Effective mass along ∇x from the ground state's density, in a simple cubic lattice with space group Pa3̄

In the infinite continuum, H = −∇² + (∇²√ρ)/√ρ has ground state √ρ, where

ρ = 1 + 0.1 C₁ + 0.15 C₂
C₁ = cos 2x + cos 2y + cos 2z
C₂ = cos(2x + y) − cos(2x − y) + cyclic

For small k along ∇x the lowest band is φ|k|². Bound φ = m/m*, which is also a mean-field condensate's superfluid fraction at this density. “+ cyclic” adds the two images, under x → y → z → x, of all the terms before it in its sum.

Bounds are rounded outwards (lower ones down, upper ones up). Percentages come from the printed numbers.

For periodic u, the state √ρ exp(iκ(x + u)) has energy κ²J, where J = ⟨ρ|∇(x + u)|²⟩ is a mean over the cell. The best u is exact to order κ², so φ = min J. Subdividing the cell proves 0.17 ≤ ρ ≤ 1.64, so φ ≥ 0.17. By Cauchy–Schwarz, any conserved current also gives a lower bound. A uniform one gives φ ≥ 1/⟨1/ρ⟩ ≥ 0.88, and straight streamlines (Leggett) the mean of each line's harmonic mean, φ ≥ 0.93. At fixed x, ρ averages to 1 + 0.1 cos 2x, so the best u(x) gives the harmonic mean of that, φ ≤ 0.995.

Any u has a residual r = ∇·ρ∇(x + u), and correcting it would lower J by exactly ⟨r (−∇·ρ∇)⁻¹ r⟩. Replacing ρ there by its extremes puts the minimum between J − R/0.17 and J − R/1.64, where R = ⟨r (−∇²)⁻¹ r⟩. These 22 waves are needed, with −∇²f = tf:

wave | t | mean square
f₁ = sin 2x | 4 | 1/2
f₂ = cos 2x sin y | 5 | 1/4
f₃ = cos x sin 2z | 5 | 1/4
f₄ = sin y | 1 | 1/2
f₅ = cos 2x cos y sin z | 6 | 1/8
f₆ = cos x sin 2y cos z | 6 | 1/8
f₇ = sin x sin y sin 2z | 6 | 1/8
f₈ = sin 2x cos 2y | 8 | 1/4
f₉ = sin 2x cos 2z | 8 | 1/4
f₁₀ = sin 2x sin 2y sin z | 9 | 1/8
f₁₁ = cos 2x sin y cos 2z | 9 | 1/8
f₁₂ = cos x cos 2y sin 2z | 9 | 1/8
f₁₃ = cos 3x sin 2z | 13 | 1/4
f₁₄ = cos 2x sin 3y | 13 | 1/4
f₁₅ = sin 3x sin y sin 2z | 14 | 1/8
f₁₆ = cos 2x cos 3y sin z | 14 | 1/8
f₁₇ = cos x sin 2y cos 3z | 14 | 1/8
f₁₈ = sin 4x | 16 | 1/2
f₁₉ = cos 4x sin y | 17 | 1/4
f₂₀ = cos x sin 4z | 17 | 1/4
f₂₁ = sin 4x cos 2y | 20 | 1/4
f₂₂ = sin 2x cos 4z | 20 | 1/4

∇x·∇C₁ = −2 f₁ and ∇x·∇C₂ = −4 f₂ − 2 f₃. So u = 0 has r = −0.2 f₁ − 0.6 f₂ − 0.3 f₃ and R = 0.2²×(1/2)/4 + 0.6²×(1/4)/5 + 0.3²×(1/4)/5 ≈ 0.02750, giving 0.838 ≤ φ ≤ 0.984, which gains nothing from below. Next vary u in f₁, f₂ and f₃.

−∇·(C₁∇f₁) = 4 f₈ + 4 f₉ + 4 f₁₈
−∇·(C₂∇f₁) = −2 f₃ − 8 f₁₀ + 6 f₁₃ + 8 f₁₉
−∇·(C₁∇f₂) = −(3/2) f₂ + (1/2) f₄ + 5 f₁₁ + (7/2) f₁₄ + (9/2) f₁₉
−∇·(C₂∇f₂) = −3 f₅ + 3 f₇ − 7 f₁₅ + 7 f₁₆ − 4 f₁₈ + 5 f₂₁
−∇·(C₁∇f₃) = (3/2) f₃ + 5 f₁₂ + (7/2) f₁₃ + (9/2) f₂₀
−∇·(C₂∇f₃) = −f₁ − 3 f₆ − 3 f₇ − 7 f₁₅ + 7 f₁₇ + 5 f₂₂

With coefficients c₁, c₂ and c₃, J = 1 + 0.2 c₁ + 0.3 c₂ + 0.15 c₃ + 2 c₁² − 0.15 c₁c₃ + 1.2125 c₂² + 1.2875 c₃². Near its minimum, u = −0.05 f₁ − 0.12 f₂ − 0.06 f₃ has J ≈ 0.97165 and
r = −0.009 f₁ − 0.018 f₂ − 0.006 f₃ + 0.006 f₄ − 0.054 f₅ − 0.027 f₆ + 0.027 f₇ + 0.02 f₈ + 0.02 f₉ − 0.06 f₁₀ + 0.06 f₁₁ + 0.03 f₁₂ + 0.066 f₁₃ + 0.042 f₁₄ − 0.189 f₁₅ + 0.126 f₁₆ + 0.063 f₁₇ − 0.052 f₁₈ + 0.114 f₁₉ + 0.027 f₂₀ + 0.09 f₂₁ + 0.045 f₂₂.
Then R ≈ 0.001301 (its largest parts being 25% from f₁₅, 15% from f₁₉ and 11% from f₁₆), so 0.9639 ≤ φ ≤ 0.9709. The best u has the symmetry of ∇x·∇ρ, and all such waves up to a cutoff give:

symmetrized waves in u | J ≤ | φ ≥ | φ ≤ | width/(1 − φ) | time
7 with t ≤ 5 | 0.9716 | 0.9637 | 0.9708 | 23% | 1 ms
16 with t ≤ 9 | 0.9714 | 0.9645 | 0.9707 | 21% | 5 ms
38 with t ≤ 17 | 0.9702 | 0.9685 | 0.9701 | 5.3% | 1 ms
86 with t ≤ 29 | 0.96990 | 0.96947 | 0.96985 | 1.3% | 7 ms
193 with t ≤ 51 | 0.969799 | 0.969747 | 0.969794 | 0.16% | 9 ms
426 with t ≤ 86 | 0.9697855 | 0.9697815 | 0.9697851 | 0.012% | 0.2 s

So 1.0311562 ≤ m*/m ≤ 1.0311602. Second order in ρ − 1 gives 1 − 0.02750, which is provably too high, by about 9.0% of 1 − φ.

Changing the modulation gives:

ρ | second order | certified φ
1 + 0.05 C₁ + 0.075 C₂ | 0.9931 | [0.9929, 0.9930]
1 − 0.05 C₁ − 0.075 C₂ | 0.9931 | [0.9931, 0.9932]
1 + 0.15 C₂ | 0.9775 | [0.9764, 0.9765]
1 + 0.1 C₁ | 0.9950 | [0.9949, 0.9950]